Exactly solvable pieces for the spin-1/2 Heisenberg model on the trellis lattice with centred squares, J = (1, 2/3, 1, 1/4)

Spins 1/2 sit on the infinite trellis lattice with centred squares. Its 2D cell has three sites (A1, A2, B), and A1(1,0) is A1 shifted by (1,0) cells. Each cell's nine bonds form four symmetry classes:
class 1, J₁ = 1: A1–A1(1,0), A2–A2(1,0) (making chains)
class 2, J₂ = 2/3: A1–A2(0,−1), A1–A2(1,−1) (making chains)
class 3, J₃ = 1: A1–A2 (making dimers)
class 4, J₄ = 1/4: A1–B, A1–B(1,0), A2–B, A2–B(1,0) (spokes, making one-dimensional strands)
H = Σ J Sᵢ·Sⱼ counts each bond once, with ħ = 1. Bound the ground-state energy per site, e.

Decimal bounds are rounded outwards (lower ones down, upper ones up). Gaps and percentages come from the printed numbers.

Let cₖ be the mean of ⟨S·S⟩ over class k. The classes have 2/3, 2/3, 1/3 and 4/3 bonds per site, so e = (2/3)c₁ + (4/9)c₂ + (1/3)c₃ + (1/3)c₄. An operator inequality on a small piece, averaged over its symmetry copies, constrains c₁, c₂, c₃ and c₄ in any state. Minimizing e under such constraints gives a lower bound. A piece's sites are numbered as listed, and a sum of spins shares its letter with its quantum number.

Single bonds allow −3/4 ≤ c₁, c₂, c₃, c₄ ≤ 1/4, so e ≥ −4/3, with the optimum c = (−3/4, −3/4, −3/4, −3/4).

Stars.
(a) On the five-arm star {A1, A2, B, A1(1,0), A1(−1,0), B(1,0)}, K = S₂+…+S₆ and T = S₁+K give S₁·K = (1/2)T(T+1) − (1/2)K(K+1) − 3/8, with minimum −7/4 at (K, T) = (5/2, 2) (next −5/4 at (3/2, 1), then −3/4 at (1/2, 0)). Its bonds 1–4, 1–5 (class 1), 1–2 (class 3) and 1–3, 1–6 (class 4) give 2c₁ + c₃ + 2c₄ ≥ −7/4, which the last optimum's −15/4 violates.
(b) The five-arm star {A1, A2, A1(1,0), A1(−1,0), A2(0,−1), A2(1,−1)} has the levels of (a). Its bonds 1–3, 1–4 (class 1), 1–5, 1–6 (class 2) and 1–2 (class 3) give 2c₁ + 2c₂ + c₃ ≥ −7/4, which the last optimum's −15/4 violates.
(c) On the seven-arm star {A1, A2, B, A1(1,0), A1(−1,0), A2(0,−1), B(1,0), A2(1,−1)}, K = S₂+…+S₈ and T = S₁+K give S₁·K = (1/2)T(T+1) − (1/2)K(K+1) − 3/8, with minimum −9/4 at (K, T) = (7/2, 3) (next −7/4 at (5/2, 2), then −5/4 at (3/2, 1)). Its bonds 1–4, 1–5 (class 1), 1–6, 1–8 (class 2), 1–2 (class 3) and 1–3, 1–7 (class 4) give 2c₁ + 2c₂ + c₃ + 2c₄ ≥ −9/4, which the last optimum's −21/4 violates.
By (a), (b) and (c), e = (1/9)(2c₁ + c₃ + 2c₄) + (1/6)(2c₁ + 2c₂ + c₃) + (1/18)(2c₁ + 2c₂ + c₃ + 2c₄) ≥ −7/36 − 7/24 − 1/8 = −11/18, now at c = (−1/2, −1/4, −1/4, −1/4).

Simplices.
(d) On the triangle {A1, A1(−1,0), A2(0,−1)}, T = S₁+S₂+S₃ gives S₁·S₂ + S₁·S₃ + S₂·S₃ = (1/2)T(T+1) − 9/8, with minimum −3/4 at T = 1/2 (next 3/4 at 3/2). Its bonds 1–2 (class 1) and 1–3, 2–3 (class 2) give c₁ + 2c₂ ≥ −3/4, which the last optimum's −1 violates.
(e) The triangle {A1, B, A1(−1,0)} has the levels of (d). Its bonds 1–3 (class 1) and 1–2, 2–3 (class 4) give c₁ + 2c₄ ≥ −3/4, which the last optimum's −1 violates.
(f) The triangle {A1, A2, B} has the levels of (d). Its bonds 1–2 (class 3) and 1–3, 2–3 (class 4) give c₃ + 2c₄ ≥ −3/4, which the last optimum's −3/4 just meets.
The new optimum also rests on a piece of an earlier kind.
(g) On the three-arm star {A1, A2, A1(1,0), A1(−1,0)}, K = S₂+S₃+S₄ and T = S₁+K give S₁·K = (1/2)T(T+1) − (1/2)K(K+1) − 3/8, with minimum −5/4 at (K, T) = (3/2, 1) (next −3/4 at (1/2, 0), then 1/4 at (1/2, 1)). Its bonds 1–3, 1–4 (class 1) and 1–2 (class 3) give 2c₁ + c₃ ≥ −5/4, which the last optimum's −5/4 just meets.
By (g), (d), (e) and (f), e = (11/54)(2c₁ + c₃) + (2/9)(c₁ + 2c₂) + (1/27)(c₁ + 2c₄) + (7/54)(c₃ + 2c₄) ≥ −55/216 − 1/6 − 1/36 − 7/72 = −59/108, now at c = (−5/12, −1/6, −5/12, −1/6).

Complete multipartite pieces.
(h) On the square pyramid {B, A1, A2(−1,0), A2, A1(−1,0)}, K = S₂+S₃, L = S₄+S₅ and T = S₁+K+L give S₁·K + S₁·L + K·L = (1/2)T(T+1) − (1/2)L(L+1) − (1/2)K(K+1) − 3/8, with minimum −2 at (K, L, T) = (1, 1, 1/2) (next −1 at (0, 1, 1/2)), up to swapping like groups of sites. Its bonds 2–5, 3–4 (class 1), 2–4, 3–5 (class 3) and 1–2, 1–3, 1–4, 1–5 (class 4) give 2c₁ + 2c₃ + 4c₄ ≥ −2, which the last optimum's −7/3 violates.
By (g), (d), (f) and (h), e = (1/6)(2c₁ + c₃) + (2/9)(c₁ + 2c₂) + (1/18)(c₃ + 2c₄) + (1/18)(2c₁ + 2c₃ + 4c₄) ≥ −5/24 − 1/6 − 1/24 − 1/9 = −19/36, now at c = (−1/4, −1/4, −3/4, 0).

Pieces with weighted inner bonds.
(i) On the 5-site piece {A1, A1(1,0), B, A2, A1(−1,0)}, K = S₄+S₅, L = S₃+K, M = S₂+L and T = S₁+M give 3S₁·M + S₃·K = (3/2)T(T+1) − (3/2)M(M+1) + (1/2)L(L+1) − (1/2)K(K+1) − 3/2, with minimum −4 at (K, L, M, T) = (1, 1/2, 1, 1/2) and (1, 3/2, 2, 3/2) (next −3 at (0, 1/2, 1, 1/2)). Its bonds 1–2, 1–5 (class 1), 1–4 (class 3) and 1–3, 3–4, 3–5 (class 4), counted with their weights, give 6c₁ + 3c₃ + 5c₄ ≥ −4, which the last optimum's −15/4 satisfies.
(j) On the 6-site piece {A1, A2, B, A1(−1,0), A1(1,0), B(1,0)}, K = S₃+S₄, L = S₅+S₆, M = S₂+K+L and T = S₁+M give 2S₁·M + S₅·S₆ + S₃·S₄ = T(T+1) − M(M+1) + (1/2)L(L+1) + (1/2)K(K+1) − 9/4, with minimum −3 at (K, L, M, T) = (0, 0, 1/2, 0), (0, 1, 3/2, 1) and (1, 1, 5/2, 2) (next −2 at (0, 1, 1/2, 0) and (1, 1, 3/2, 1)), up to swapping like groups of sites. Its bonds 1–4, 1–5 (class 1), 1–2 (class 3) and 1–3, 1–6, 3–4, 5–6 (class 4), counted with their weights, give 4c₁ + 2c₃ + 6c₄ ≥ −3, which the last optimum's −5/2 satisfies.
(k) The 6-site piece {A1, A2, A1(1,0), A2(1,−1), A1(−1,0), A2(0,−1)} has the levels of (j). Its bonds 1–3, 1–5 (class 1), 1–4, 1–6, 3–4, 5–6 (class 2) and 1–2 (class 3), counted with their weights, give 4c₁ + 6c₂ + 2c₃ ≥ −3, which the last optimum's −4 violates.
By (i), (j) and (k), e = (1/18)(6c₁ + 3c₃ + 5c₄) + (1/108)(4c₁ + 2c₃ + 6c₄) + (2/27)(4c₁ + 6c₂ + 2c₃) ≥ −2/9 − 1/36 − 2/9 = −17/36, now at c = (−2/5, −1/8, −13/40, −1/8).

Trial states give upper bounds.
Point the spins in a plane, with A1 at 0°, A2 at 175°, B at 185°, and turn them by 160° and 75° per cell along the two axes. Then c₁ = (1/4)cos 160°, c₂ = (1/4)cos 100°, c₃ = (1/4)cos 175° and c₄ = (1/16)cos 10° + (1/16)cos 15° + (1/16)cos 170° + (1/16)cos 175°, so e ≤ −0.2595.
Put A2 down and A1 and B up, reversing with each step along the first axis. Then 2 of 2, 1 of 2, 1 of 1 and 2 of 4 bonds are antiparallel, so c = (−1/4, 0, −1/4, 0) and e ≤ −1/4 = −0.25.
On each antiparallel bond of class 1 or 3, with i up and j down, now apply exp(−2iθ SˣᵢSʸⱼ), and write s = sin θ, u = cos θ. These gates commute, and a partner of spin S shortens a site's mean spin by u^(2S). Summing 2S over a site's partners gives m = 3 (A1, A2) and 0 (B). With g = uᵐ⁻¹, a gated bond's ⟨S·S⟩ is multiplied by gᵢgⱼ + s(gᵢ + gⱼ), and any other's by u^(2S) for each partner that its ends don't share:
  c₁ = −(1/4)u⁴ − (1/2)su²
  c₂ = 0
  c₃ = −(1/4)u⁴ − (1/2)su²
  c₄ = 0
At s = 0.36, c ≈ (−0.34607, 0, −0.34607, 0) and e ≤ −0.3460.
Or isolate the square {A1, A2(1,0), A2, A1(1,0)}, repeated by (2,0) and (1,−1), and leave the other two spins unpolarized. Rotation-averaged ground states make all other bonds vanish. On {A1, A2(1,0), A2, A1(1,0)}, K = S₁+S₂, L = S₃+S₄ and T = K+L give K·L = (1/2)T(T+1) − (1/2)L(L+1) − (1/2)K(K+1), with minimum −2 at (K, L, T) = (1, 1, 0). So e ≤ (−2)/6 = −1/3 < −0.3333.

Each row keeps the pieces above it, except in the last column. Gaps run from the exact fractions above to the −0.3460 of the gated state, relative to its magnitude.
pieces added | inequalities kept for these pieces (the strongest for each left side) | e ≥ | gap | e ≥ from these and single bonds
single bonds | 8 | −1.3334 | 285% | −1.3334
stars | 36 | −0.6112 | 77% | −0.6112
simplices | 3 | −0.5463 | 58% | −0.7500
complete multipartite pieces | 6 | −0.5278 | 53% | −0.7500
pieces with weighted inner bonds | 148 | −0.4723 | 36% | −0.4723
The last column also rests on:
  2c₁ + 2c₃ ≥ −2, from equal weights on the square {A1, A2(1,0), A2, A1(1,0)} (opposite corners first)
  2c₁ + 2c₂ ≥ −2, from equal weights on the square {A1, A2(0,−1), A1(−1,0), A2(1,−1)} (opposite corners first)
  for simplices, e = (5/18)c₁ + (1/3)c₃ + (2/9)(c₁ + 2c₂) + (1/6)(c₁ + 2c₄) ≥ −5/24 − 1/4 − 1/6 − 1/8 = −3/4
  for complete multipartite pieces, e = (1/9)c₂ + (1/12)(2c₁ + 2c₃) + (1/6)(2c₁ + 2c₂) + (1/12)(2c₁ + 2c₃ + 4c₄) ≥ −1/12 − 1/6 − 1/3 − 1/6 = −3/4
Of the inequalities kept in all rows together, 180 aren't printed above, as no bound in the table needs them.

So −0.4723 ≤ e ≤ −0.3460. The gated state leaves slack 0.8854 in (i), 0.9236 in (j) and 0.9236 in (k). Multiplied by 1/18, 1/108 and 2/27, that is 39%, 7% and 54% of the gap of 0.1263. With e ≤ −0.3460, single bonds and the lettered inequalities force c₁ ≤ 0.041; −0.387 ≤ c₂ ≤ 0.197; c₄ ≥ −0.331.

Varying J₃ alone also uses:
  5c₁ + 4c₂ ≥ −11/4, from weights 2 (1–2, 1–3, 1–4, 1–5) and 1 (4–5) on the 5-site piece {A1, A1(1,0), A1(−1,0), A2(0,−1), A2(1,−1)}
  4c₁ + 6c₄ ≥ −5/2, from weights 2 (1–2, 1–3, 1–4, 1–5) and 1 (2–3, 4–5) on the bow tie {A1, B, A1(−1,0), A1(1,0), B(1,0)}
  5c₁ + 4c₂ + 2c₃ ≥ −13/4, from weights 2 (1–2, 1–3, 1–4, 1–5, 1–6) and 1 (5–6) on the 6-site piece {A1, A2, A1(1,0), A1(−1,0), A2(0,−1), A2(1,−1)}
  5c₁ + 4c₂ + 6c₄ ≥ −13/4, from weights 2 (1–2, 1–3, 1–4, 1–5, 1–6, 1–7) and 1 (2–3, 4–5, 6–7) on the three-triangle windmill {A1, B, A1(−1,0), A1(1,0), B(1,0), A2(0,−1), A2(1,−1)}
The bound is then a broken line:
J₃ | optimal c | e ≥
0 to 1/6 | (−1/2, −1/16, −7/36, −1/12) | −7/18 − (7/108)J₃
1/6 to 16/27 | (−17/36, −7/72, −1/4, −1/12) | −125/324 − (1/12)J₃
16/27 to 209/219 | (−57/124, −13/124, −33/124, −11/124) | −427/1116 − (11/124)J₃
209/219 to 1 | (−2/5, −1/8, −13/40, −1/8) | −131/360 − (13/120)J₃
1 to 65/63 | (−3/8, −1/8, −3/8, −1/8) | −25/72 − (1/8)J₃
65/63 to 5/4 | (−7/20, −1/12, −11/20, −1/20) | −31/108 − (11/60)J₃
5/4 to 2 | (−1/4, −1/12, −3/4, 0) | −11/54 − (1/4)J₃